7 repelling beads joined by 11 springs

Classical beads a to g move in a plane. Each of the springs ab, ac, ae, bc, be, cd, ce, cf, cg, de, ef has the energy r²/2, and each of the 21 pairs of beads adds 1/r, r being their distance. Springs can cross. Enclose the lowest energy E₀.

Bounds are rounded outwards (lower ones down, upper ones up), the best c down, and energies in other dimensions up. Unless stated otherwise, gaps come from the printed bounds.

For any w > 0, 1/r ≥ m(w) − wr²/2 with m = (3/2)w^(1/3), and equality at w = 1/r³. Giving each pair a weight w leaves Σ m(w) plus a quadratic form in the positions, with the matrix Ω = L − L(w), where L is the springs' graph Laplacian and L(w) that of the weights. So Ω ⪰ 0 proves E₀ ≥ Σ m(w).

Equal weights. The degrees are 3, 3, 6, 2, 5, 2, 1, and det(λ − L) = λ(λ − 1)(λ − 2)²(λ − 4)(λ − 6)(λ − 7). Its lowest nonzero root, 1, must cover the eigenvalue 7w of L(w), so w = 0.1428 (rounded down) and E₀ ≥ 16.46.

Paths. There are 11, 10 pairs at graph distances D = 1, 2. Try w = c/D³. By Cauchy–Schwarz a pair's r² is at most D times the sum of r² along a shortest path, so it loads each spring there by c/D², shared equally among such paths. The loads, divided by c, are
cg: 1 + 5/4 = 2.25
cd cf: 1 + (5/2)/4 = 1.625
ac bc: 1 + 2/4 = 1.5
de ef: 1 + (3/2)/4 = 1.375
ae be ce: 1 + 1/4 = 1.25
ab: 1
Loads up to 1 keep Ω ⪰ 0, so c ≈ 0.4444. The unrounded c gives m ≈ 1.1447, 0.5724 and E₀ ≥ 18.31. Testing Ω directly allows c = 0.5714, for 19.91.

Free weights. E is convex in the Gram matrix of the beads, so its minimum in 6 dimensions is easy to find, and its unrounded distances give the best w, here rounded down.
pairs | D | r | w | m | r in 2D
ab | 1 | 0.963 | 1.12 | 1.5577 | 0.87
ac bc | 1 | 1.189 | 0.595 | 1.2616 | 1.04–1.38
ae be | 1 | 1.090 | 0.771 | 1.3754 | 0.97–1.24
cd cf | 1 | 1.244 | 0.519 | 1.2054 | 1.05–1.55
ce | 1 | 0.941 | 1.2 | 1.5940 | 0.82
cg | 1 | 1.392 | 0.37 | 1.0769 | 1.43
de ef | 1 | 1.137 | 0.68 | 1.3190 | 0.94–1.30
ad af bd bf | 2 | 1.863 | 0.154 | 0.8040 | 1.77–2.22
ag bg | 2 | 2.293 | 0.0829 | 0.6540 | 1.87–2.61
df | 2 | 1.709 | 0.2 | 0.8772 | 1.31
dg fg | 2 | 2.229 | 0.0903 | 0.6730 | 1.81–2.87
eg | 2 | 2.330 | 0.079 | 0.6436 | 2.25
Ω has the diagonal 0.123, 0.123, 2.202, 0.203, 0.819, 0.203, 0.205, and exact elimination finds only the positive pivots 0.123, 0.006, 0.853, 0.006, 0.004, 0.0009. So E₀ ≥ 21.94. Weights of 14 digits (<0.01 s) give 21.95, and with the best of 150 descents in 2D,
21.95 ≤ E₀ ≤ 22.51.

Relative to the upper bound, the gap is 27% with equal weights, 19% with paths, 12% with the best c and 2.5% with free weights. The relaxed optimum spans 4 dimensions (numerically), with Σx² = 3.80, 2.46, 1.46, 0.464 along its principal axes. The trial has Σx² = 4.99, 3.68. Of the gap, from unrounded values, 4.3% is the quadratic form Ω, and the tangents lose 95.7%, led by the rows of cd (17.1%), dg (13.5%) and de (12.8%). The best energies found in 1D (26.66) and in 3D (22.00) obey the same bound.